Heat-bath dynamics of the paths of a 4-state Markov chain

A doubly infinite sequence of the letters a, b, c, d is a stationary Markov chain, whose transition matrix is [[2,0,2,0], [2,1,1,0], [1,1,1,1], [0,1,1,2]]/4. At rate 1 each site is redrawn given all the others. Bound the generator's gap Δ in equilibrium.

All bounds are rounded outwards (lower ones down, upper ones up). The percentage width comes from the printed bounds.

Minus the generator is H = Σhᵢ, with projectors hᵢ = 1 − (conditional average over site i). In each context, with a dot for that site, the odds of a:b:c:d are
2:0:1:0 in a·a a·c
4:2:1:0 in b·a
0:1:1:0 in b·b
4:1:1:0 in b·c
2:2:1:0 in c·a
0:1:1:1 in c·b
2:1:1:1 in c·c
0:0:1:2 in c·d
0:2:1:0 in d·a
0:1:1:2 in d·b d·c
0:0:1:4 in d·d
Elsewhere its value is forced.
The moves connect all fillings of 2 or more sites, so only constants are invariant.

Path coupling gives Δ ≥ κ if a one-site difference between two copies always heals faster, by κ, than it spreads. The same update rule extends to forbidden configurations, so the copies may pass through those. The difference heals at rate 1, and spreads at the total variation by which it shifts a neighbour's law. When the site beyond is a, b, c, d, that is:
difference | left | right | worst total
a/b | 2/3, 4/7, 7/15, 1/2 | 2/7, 1/2, 1/6, 0 | 7/6
a/c | 0, 5/42, 1/5, 1/2 | 2/5, 2/3, 2/5, 2/3 | 7/6
a/d | 2/3, 6/7, 4/5, 4/5 | 2/3, 3/4, 3/4, 4/5 | 58/35
b/c | 2/3, 2/3, 2/5, 0 | 6/35, 1/3, 4/15, 2/3 | 4/3
b/d | 0, 1/2, 1/3, 3/10 | 4/7, 1/2, 2/3, 4/5 | 13/10
c/d | 2/3, 5/6, 3/5, 3/10 | 2/5, 1/6, 2/5, 2/15 | 37/30
So κ = 1 − 58/35 = −23/35, which fails.

H² is H plus anticommutators, and only nearby ones can be negative. They obey {hᵢ,hⱼ} ≥ −c(hᵢ + hⱼ), with c the largest canonical correlation below 1 between the two sites, given the rest. The leading cases, one for each nonzero value:
context | joint weights | c²
a··a | [[4,0,2,0], [0,0,0,0], [2,2,1,0], [0,0,0,0]] | 4/15
a··b | [[0,0,2,0], [0,0,0,0], [0,1,1,1], [0,0,0,0]] | 4/9
b··b | [[0,0,4,0], [0,1,1,0], [0,1,1,1], [0,0,0,0]] | 18x² − 10x + 1 = 0, x = (5 + √7)/18
b··d | [[0,0,4,0], [0,0,1,0], [0,0,1,2], [0,0,0,0]] | 5/9
c··a | [[4,0,2,0], [4,2,1,0], [2,2,1,0], [0,2,1,0]] | 1575x² − 464x + 16 = 0, x = 0.255
c··b | [[0,0,2,0], [0,1,1,0], [0,1,1,1], [0,1,1,2]] | 90x² − 38x + 3 = 0, x = (19 + √91)/90
c··c | [[4,0,2,0], [4,1,1,0], [2,1,1,1], [0,1,1,2]] | 450x² − 214x + 9 = 0, x = 0.429
c··d | [[0,0,2,0], [0,0,1,0], [0,0,1,2], [0,0,1,4]] | 104/225
d··a | [[0,0,0,0], [4,2,1,0], [2,2,1,0], [0,4,2,0]] | 19/70
d··c | [[0,0,0,0], [4,1,1,0], [2,1,1,1], [0,2,2,4]] | 203/450
So c ≤ 0.746: H² ≥ (1 − 2c)H has coefficient −0.492 and fails.

The transfer matrix on a, b, c, d is [[2,0,2,0], [2,1,1,0], [1,1,1,1], [0,1,1,2]]/4. From x(4x − 1)²(x − 1) = 0 its top eigenvalue is 1, with left vector (2, 1, 2, 1) and right (1, 1, 1, 1). So P(aa) = 1/6, P(ac) = 1/6, P(ba) = 1/12, P(bb) = 1/24, P(bc) = 1/24, P(ca) = 1/12, P(cb) = 1/12, P(cc) = 1/12, P(cd) = 1/12, P(db) = 1/24, P(dc) = 1/24, P(dd) = 1/12.

Upper bounds. A test function Σₓe^(ikx)uₓ gives Δ ≤ f/S, its Dirichlet form over its variance, per site. Below, [w] is 1 where the string w occurs and 0 elsewhere. For u = [a] − [d] at k = 0, f sums probability × rate × |change|² over one direction of each move that contributes: a(c→a)a 1/24 × 2/3 × 1; a(c→a)c 1/24 × 2/3 × 1; b(b→a)a 1/48 × 4/7 × 1; b(b→a)c 1/96 × 2/3 × 1; b(c→a)a 1/96 × 4/7 × 1; b(c→a)c 1/96 × 2/3 × 1; c(b→a)a 1/24 × 2/5 × 1; c(b→a)c 1/48 × 2/5 × 1; c(c→a)a 1/48 × 2/5 × 1; c(c→a)c 1/48 × 2/5 × 1; c(d→a)c 1/48 × 2/5 × 4; c(d→b)b 1/48 × 1/3 × 1; c(d→b)c 1/48 × 1/5 × 1; c(d→c)b 1/48 × 1/3 × 1; c(d→c)c 1/48 × 1/5 × 1; c(d→c)d 1/24 × 1/3 × 1; d(d→b)b 1/48 × 1/4 × 1; d(d→b)c 1/48 × 1/4 × 1; d(d→c)b 1/48 × 1/4 × 1; d(d→c)c 1/48 × 1/4 × 1; d(d→c)d 1/24 × 1/5 × 1. S is the Fourier sum of the covariances at all distances. The best few distinct bounds from each length of string, with k the best multiple of π/2 or π/3 for each u:
u | mean | covariance at distance 0, 1, … | k | S | f | Δ ≤
[a] | 1/3 | 2/9, 1/18, 1/72 | 0 | 10/27 | 173/1260 | 0.371
[d] | 1/6 | 5/36, 1/18, 7/288 | 0 | 35/108 | 53/720 | 159/700
[a] − [d] | 1/6 | 17/36, 2/9, 11/144 | 0 | 41/36 | 1147/5040 | 0.200
[b] − [d] | 0 | 1/3, 1/12, 1/48 | 0 | 5/9 | 0.2236 | 0.403
[aa] | 1/6 | 5/36, 1/18, 1/72 | 0 | 31/108 | 229/1260 | 0.634
[dd] | 1/12 | 11/144, 5/144, 1/72 | 0 | 83/432 | 49/720 | 147/415
Optimizing u on 2, 3, 4, 5 sites (8, 25, 76, 232 parameters, 0.3 s) gives Δ ≤ 0.179, 0.168, 0.166, 0.166 at k = 0.

Lower bounds. Let εₘ be the least nonzero level of m consecutive terms with the worst fixed boundary. Terms more than 1 apart commute, so their products are ≥ 0, and ‖h‖ ≤ 1. Squaring the block and adding its translates, as Knabe did, then gives Δ ≥ (mεₘ − 1)/(m − 1), which no length below makes positive. Gosset and Mozgunov's weights j(m + 1 − j) on the terms give (35/32)(ε₅ − 1/7) at m = 5. A semidefinite program also finds a γ for which H² − γH splits into positive m-term pieces and positive distant products, so Δ ≥ γ.
m | largest matrix | εₘ ≥ | that boundary | Gosset–Mozgunov | unknowns in the program | γ | seconds
2 | 12 | 0.2546 | b…d | none | 30 | fails (≈ −0.090) | 0.07
3 | 37 | 0.2115 | c…d | none | 392 | 0.124 | 0.3
4 | 113 | 0.1749 | d…d | none | 4008 | 0.153 | 14
5 | 345 | 0.1620 | d…d | 0.0209 | – | not run | 0.4

So 0.153 ≤ Δ ≤ 0.166, a width of 7.8% of the upper bound.